Finite-size gap criteria for a qutrit chain with a matrix-product ground state

On an infinite chain with the states |0⟩, |1⟩, |2⟩, Ω has amplitudes ⋯A(s₁)A(s₂)⋯, where
A(0) = [[0,0], [2,0]]
A(1) = [[2,−1], [0,2]]
A(2) = [[2,0], [2,0]]
In H = Σhᵢ, each h projects 2 adjacent sites on the kernel of their density matrix in Ω. Bound the bulk gap Δ.

All bounds are rounded outwards (lower ones down, upper ones up). The percentage width comes from the printed bounds.

The entries of A(s₁)A(s₂) give the 2-site states that occur in Ω:
(1,1): −2|10⟩ + 4|11⟩ + 2|12⟩ + 4|21⟩ + 4|22⟩
(1,2): −4|11⟩ − 2|21⟩
(2,1): 4|01⟩ + 4|02⟩ + 4|10⟩ + 4|12⟩ + 4|21⟩ + 4|22⟩
(2,2): −2|01⟩ + 4|11⟩ − 2|21⟩
They span 4 of 9 dimensions. Products of length 2 span all 2×2 matrices and 3 sites have exactly 4 zero-energy states. So on any longer stretch those differ only by their end indices, and Ω is the infinite chain's only one. The range of h is the orthogonal complement, spanned by these orthogonal vectors (squared norms in brackets):
φ₁ = |00⟩ (1)
φ₂ = |20⟩ (1)
φ₃ = |02⟩ − |10⟩ + |12⟩ − |22⟩ (4); φ₄ = 3|02⟩ − |10⟩ − 3|12⟩ + |22⟩ (20); φ₅ = 20|01⟩ − 4|02⟩ − 7|10⟩ + 5|11⟩ − |12⟩ − 10|21⟩ + 2|22⟩ (595)

H² is H plus anticommutators, and only those of overlapping terms can be negative. Projectors obey {h₁,h₂} ≥ −c(h₁ + h₂), where c² is the largest eigenvalue x < 1 of h₁h₂. Its distinct blocks with such an x above 0:
On the 25 states connected to |001⟩ h₁ and h₂ have ranks 13 and 13; (289x − 21)(x − 1)⁵(2338588x⁵ − 5729714x⁴ + 5297795x³ − 2314478x² + 478696x − 37632) = 0; x = 0.883
So c ≤ 0.94: H² ≥ (1 − 2c)H has coefficient −0.88 and fails.

Finite-size criteria. Let εₘ be the least nonzero level of m consecutive terms. Here ε₅ ≥ 0.0661, so for weights wⱼ the translates of (Σwⱼhⱼ)² sum to at least ε₅(Σwⱼ)²H/5, by Cauchy–Schwarz. That sum counts the products of terms n apart with weight qₙ = Σwⱼwⱼ₊ₙ. Compared with q₁H², it lacks only products of commuting terms, which are ≥ 0, and h² = h bounds its excess.
Knabe's flat weights: w = (1, 1, 1, 1, 1), q = (5, 4, 3, 2, 1), so 4H² + H ≥ (5²/5)·0.0661H, which is empty unless ε₅ > 1/5.
Gosset and Mozgunov's j(m + 1 − j): w = (5, 8, 9, 8, 5), q = (259, 224, 154, 80, 25), so 224H² + 35H ≥ (35²/5)·0.0661H, which is empty unless ε₅ > 1/7.

The transfer map E(X) = ΣA(s)XA(s)ᵀ is [[8,−2,−2,1], [4,4,0,−2], [4,0,4,−2], [8,0,0,4]] on X₁₁,X₁₂,X₂₁,X₂₂. From (x − 4)(x³ − 16x² + 88x − 224) = 0 its top eigenvalue is λ = 8.977, with left eigenvector L = [[1,−0.4019], [−0.4019,0.5240]] and right R = [[1,0.1577], [0.1577,1.608]]. The next in modulus is 5.00e^(±0.25πi), so the correlation length is 1.71.

Upper bound. Superpose, with phases zˣ = e^(ikx), the states in which site x has B in place of A, where B(0) = 0, B(1) = e₁₁ − 4e₂₁ + 2e₂₂, B(2) = 0 in matrix units eᵢⱼ. A term of H feels only the copies with B under it, and each φ with N ≠ 0 contributes (from unrounded λ, L and R, here and below):
φ | N = ⟨φ|BA + zAB⟩ | tr(N†LNR)/‖φ‖²
φ₃ | 2e₁₁ − 8e₂₁ | 12.598
φ₄ | −6e₁₁ + 8e₂₁ | 5.4057
φ₅ | (8+10z)e₁₁ + (−5−10z)e₁₂ + (−64−20z)e₂₁ + (40+20z)e₂₂ | 8.1160 + 6.3011 cos k
The sum 26.120 + 6.3011 cos k, over λ²tr(LR) = 138.23, is the energy per site: 0.2345 at k = 0. Less their component 0.547 along Ω, copies 0,1,2,3 sites apart overlap by 0.635, 0.422, 0.213, 0.0710, and the Fourier sum of all overlaps is the squared norm per site, 2.033. So Δ ≤ 0.116. The single mode Σₓe^(ikx)(Oₓ − ⟨O⟩)Ω with O = |1⟩⟨0| and k = 0 gives 0.154. Optimizing B on 1, 2, 3, 4, 5 sites (8, 24, 72, 216, 648 parameters, 3 s) gives Δ ≤ 0.0833, 0.0781, 0.0760, 0.0751, 0.0747 at k = 11π/48, π/4, π/4, π/4, π/4.

The lower bounds from each length follow, but no length makes a finite-size criterion positive. A semidefinite program also finds a γ for which H² − γH splits into positive m-term pieces and positive distant products, so Δ ≥ γ.
m | largest matrix | εₘ ≥ | unknowns in the program | γ | seconds
2 | 25 | 0.0602 | 8 | fails (≈ −0.11) | 0.02
3 | 79 | 0.0617 | 233 | 0.0121 | 0.2
4 | 241 | 0.0631 | 2852 | 0.0462 | 9.5
5 | 727 | 0.0661 | – | not run | 0.5

So 0.0462 ≤ Δ ≤ 0.0747, a width of 38% of the upper bound.

Multiplying A(1) by t and rebuilding h gives these brackets, from γ on 3 terms and B on 4 sites:
t | correlation length | Δ
1/3 | 0.551 | 0.364 to 0.368
1/2 | 0.878 | 0.194 to 0.214
1 | 1.71 | 0.0121 to 0.0751
2 | 2.00 | 0 to 0.0128
3 | 2.55 | 0 to 0.00236